TM gap above band 3 of a hexagonal photonic crystal of round rods, with plane group p3

Light in the plane of an infinite crystal obeys −∇²E = (2πν)² εE, for the field perpendicular to the plane, where ν is 1 over the vacuum wavelength. The cell is spanned by two unit vectors 120° apart. With centres in fractional coordinates, ε = 6 in discs of radius 0.13 centred at (0.35, 0.05), (0.7, 0.65) and (0.95, 0.3); and ε = 1 elsewhere. Bound max ν₃(k) and min ν₄(k) over the Brillouin zone.

Bounds, including that on |k|, are rounded outwards (lower ones down, upper ones up). So are the percentages that bound gap/midgap, which come from the printed bounds on ν.

Wave vectors are listed in the reciprocal basis, so exp(2πi G·r) is periodic for integers G = (h, j), and |G|² = (4/3)[h² + hj + j²]. The discs fill f = 3×π×0.13²/(√3/2) ≈ 0.1839 of the cell. So ε has mean 1.920 and Fourier coefficients 5 × f F S, where F = 2J₁(x)/x at x = 2π|G| × radius, and S is the mean of exp(−2πi G·r) over the centres. These are the first few, with each entry calculated from unrounded values:

G | G² | x | F | S | coefficient
(1, 0) | 4/3 | 0.94 | 0.893 | 0.018 + 0.150i | 0.015 + 0.123i
(1, 1) | 4 | 1.63 | 0.702 | −0.466 − 0.799i | −0.300 − 0.515i
(2, 0) | 16/3 | 1.89 | 0.616 | −0.103 + 0.317i | −0.058 + 0.180i
(1, 2) | 28/3 | 2.50 | 0.399 | −0.301 | −0.110
(2, 1) | 28/3 | 2.50 | 0.399 | 0.420 − 0.087i | 0.154 − 0.032i
(3, 0) | 12 | 2.83 | 0.283 | 0.783 − 0.029i | 0.203 − 0.008i
(2, 2) | 16 | 3.27 | 0.143 | −0.333 + 0.634i | −0.044 + 0.084i

Write [g] for a function's matrix in the kept plane waves. Ritz's method, with [ε], gives upper bounds. By Cauchy–Schwarz, multiplication by a positive g is at least the operator that is [1/g]⁻¹ on those waves and 0 on the rest. Apply that to g = c − ε, with a constant c > 6. The omitted waves then decouple and see ε = c. So replacing [ε] by c − [1/g]⁻¹ gives lower bounds, so long as each omitted wave has |k + G|² ≥ cν².

Symmetry and time reversal leave 1/6 of the zone, a triangle with corners Γ = (0, 0), K′ = (2/3, −1/3) and K = (1/3, 1/3). There |k| ≤ 0.6667, so c = (least omitted |G| − 0.6667)²/0.99², rounded down, serves up to ν = 0.99. Where a coarse search puts the edges:

waves | next G² | c | ν₃ at Γ | ν₄ at M = (1/2, 0) | time
13 | 16/3 | 2.75 | ≤ 0.645, no lower bound | ≤ 0.877, no lower bound | 3 ms
43 | 52/3 | 12.4 | [0.602, 0.617] | [0.819, 0.852] | 9 ms
121 | 48 | 40 | [0.6134, 0.6160] | [0.8415, 0.8451] | 53 ms
349 | 388/3 | 116 | [0.61522, 0.61565] | [0.84383, 0.84450] | 0.7 s

With 349 waves, the symmetry points and corners have:

k | vacuum ν² | ν₃ | ν₄
Γ | 0, 4/3 (×6) | [0.615, 0.616] | [0.931, 0.933]
M = (1/2, 0) | 1/3 (×2), 1 (×2) | [0.581, 0.583] | [0.843, 0.845]
K′ | 4/9 (×3), 16/9 (×3) | [0.479, 0.480] | [0.897, 0.899]

The quadratic form is convex in k. So on a triangle, the top Ritz value in the centre's three lowest states is greatest at a corner, and bounds ν₃ from above. Five triangles give ν₃ ≤ 0.6497:

corners | its ν there
Γ, (1/3, −1/6), (1/6, 1/6) | 0.6497, 0.6061, 0.6061
(1/6, 1/6), (1/3, −1/6), (1/3, 1/12) | 0.5927, 0.6189, 0.5829
(1/6, 1/6), (1/3, 1/12), K | 0.5819, 0.5886, 0.4905
(1/3, −1/6), (1/2, 0), K | 0.6414, 0.5876, 0.5554
(1/3, −1/6), K′, (1/2, 0) | 0.5876, 0.4932, 0.6160

For ν₄, take the lower-bound form, replace it by its tangent in k at the centre, and add a large penalty, of rank three, on its own three lowest states there. The least eigenvalue is then at most ν₄², and concave in k, so it's least at a corner. Five triangles give ν₄ ≥ 0.8075:

corners | its ν there
Γ, (1/3, −1/6), (1/6, 1/6) | 0.9081, 0.8536, 0.8538
(1/6, 1/6), (1/3, −1/6), (1/3, 1/12) | 0.8679, 0.8465, 0.8503
(1/6, 1/6), (1/3, 1/12), K | 0.8736, 0.8470, 0.8793
(1/3, −1/6), (1/2, 0), K | 0.8165, 0.8355, 0.8358
(1/3, −1/6), K′, (1/2, 0) | 0.8662, 0.8793, 0.8075

Now bisect the worst cell repeatedly, each half keeping its parent's bound if that is better.

triangles | max ν₃ ≤ | min ν₄ ≥ | gap/midgap ≥ | time
1 + 1 | 0.7231 | 0.7757 | 7.0% | 0.3 s
5 + 5 | 0.6497 | 0.8075 | 21.6% | 1.8 s
20 + 20 | 0.6160 | 0.8399 | 30.7% | 7.4 s
80 + 80 | 0.6157 | 0.8438 | 31.2% | 29 s

So 0.6157 < ν < 0.8438 has no TM mode. Conversely ν₃ ≥ 0.61522 at Γ and ν₄ ≤ 0.8445 at M = (1/2, 0), which encloses both edges and limits the ratio to 31.5%. Before rounding, the cutoff's uncertainty in those two levels makes up nearly all of the enclosures' combined width. Those two Ritz states hold 89% and 40% of their electric energy where ε = 6.

TE modes fill this gap: band 3 runs from below 0.585 at K′ to above 0.955 at Γ.

With 151 waves and other sizes:

radius | max ν₃ | min ν₄
0.115 | [0.649, 0.653] | [0.885, 0.889]
0.125 | [0.624, 0.628] | [0.856, 0.861]
0.135 | [0.602, 0.606] | [0.823, 0.829]
0.145 | [0.583, 0.586] | [0.790, 0.797]

Raising ε anywhere lowers every frequency, so 0.653 < ν < 0.79 stays free of TM modes even if each radius errs independently by up to 0.015.